Stark shift of benzothiazole at 80 kV/cm

Treat benzothiazole (SMILES c1ccc2scnc2c1) as a rigid rotor with principal axes a, b and c, ignoring nuclear spin. Its calculated dipole (B3LYP/def2-SVPD) is 0.33 D along the a axis and 1.3 D along the b axis. With no angular momentum about the field, a state is a function of the field's direction n = (x, y, z) in the frame (a, b, c). In GHz, with its rounded rotational constants, a coupling of 0.5034 per D·kV/cm and L = −i n×∇ on the unit sphere,

H = 3.16 L_x² + 1.33 L_y² + 0.935 L_z² − 13.3x − 52.4y.

Bound its lowest eigenvalue E, and how well 80 kV/cm orients the dipole. All claims are about this model, not about experiment.

Bounds, including derived ones and any figure marked "at least", are rounded outwards (lower ones down, upper ones up), and the field term's minimum is rounded down. Gaps and percentages come from the printed bounds.

The field term alone gives E ≥ −54.0616. To use the kinetic energy, take Barta's bound E ≥ min Hψ/ψ with ψ = exp(k·n). The linear part of this local energy is (2.265k_x − 13.3)x + (4.095k_y − 52.4)y, when k_z = 0, and the rest is −3.16(n×k)_x² − 1.33(n×k)_y² − 0.935(n×k)_z². Cancelling the linear part, with k ≈ (5.87, 12.8, 0), proves E ≥ −564, worse than before. The better choice k = (0.8, 2.7, 0) has

Hψ/ψ ≈ −11.488x − 41.344y − 6.816x² + 4.039xy − 0.598y² − 23.888z².

Add 23.89(x² + y² + z² − 1), which is zero, and complete the squares:

17.07(x + 0.1183y − 0.3364)² + 23.05(y − 0.8672)² + 0.0024z² − 43.161.

Done in exact fractions, this gives E ≥ −43.17.

From above, k = (1, 3.5, 0) has |⟨n⟩| = coth 2|k| − 1/(2|k|) = 0.862640, with |k| = 3.64005, and energy (0.862640/3.64005)(1.1325·1² + 2.0475·3.5² − 13.3·1 − 52.4·3.5). Hence E ≤ −40.40.

For a convergent ladder, keep the spherical harmonics up to J, and within the rest replace the field term by its minimum, about −54.0616. That lowers H and leaves only shell J + 1 coupled; higher shells lie above 0.935(J + 2)(J + 3) − 54.0616. At J = 0 the coupled levels solve E = −13.3²/[3(−51.80 − E)] − 52.4²/[3(−49.97 − E)], the rest of shell 1 lies at −49.57, and the bound is the least of all these.

J | lower | Ritz (upper) | gap/|E| | time
0 | −66 | 0 | 162% | 5 ms
1 | −60 | −29 | 76% | 6 ms
2 | −53 | −37 | 39% | 6 ms
3 | −46.1 | −40.0 | 15% | 6 ms
4 | −41.30 | −40.64 | 1.6% | 7 ms
5 | −40.795 | −40.751 | 0.11% | 8 ms
6 | −40.7675 | −40.7645 | 0.0074% | 10 ms
7 | −40.76596 | −40.76580 | 0.00039% | 10 ms
8 | −40.765891 | −40.765884 | 1.7×10⁻⁵% | 20 ms
9 | −40.765889 | −40.765888 | 2.5×10⁻⁶% | 30 ms

So the exponentials miss E by 5.9% from below and 0.90% from above, and the ladder passes them at J = 4 and J = 4. Second-order perturbation theory, −(13.3²/2.265 + 52.4²/4.095)/3 = −250, is too low by at least 200. Harmonic libration about the field, with quanta 10.05 and 18.16, gives half their sum less 54.0616, or −39.96, too high by at least 0.80. Taken alone, the dipole along a gives [−8.4003, −8.4002] and the dipole along b gives [−39.163, −39.162]; their sum is too low by at least 6.7.

E is concave in the field, and its slope against the relative field is −√(13.3² + 52.4²)⟨cos⟩, for the angle between dipole and field. At 79.2 and 80.8 kV/cm it is at least −40.29619 and −41.23595, against at most −40.76588 midway. So (−40.29619 + 40.76588)/0.01 ≤ √(13.3² + 52.4²)⟨cos⟩ ≤ (−40.76588 + 41.23595)/0.01, and for benzothiazole ⟨cos⟩ lies in [0.86880, 0.86951]. The last Ritz state has ⟨n⟩ = (0.237, 0.837, 0), uncertified, for a dipole along (0.246, 0.969, 0). The next eigenvalue of this H, 2.265 above E without a field, lies in [−30.67441, −30.67440] by the last row's matrices, which is 10.0914 to 10.0915 above it.

Gaps and ratios use the printed bounds unless stated. Intermediate decimals and uncertified values are each rounded from full precision. The comparisons with E use the table's best bounds, which are tighter than the worked exponentials'.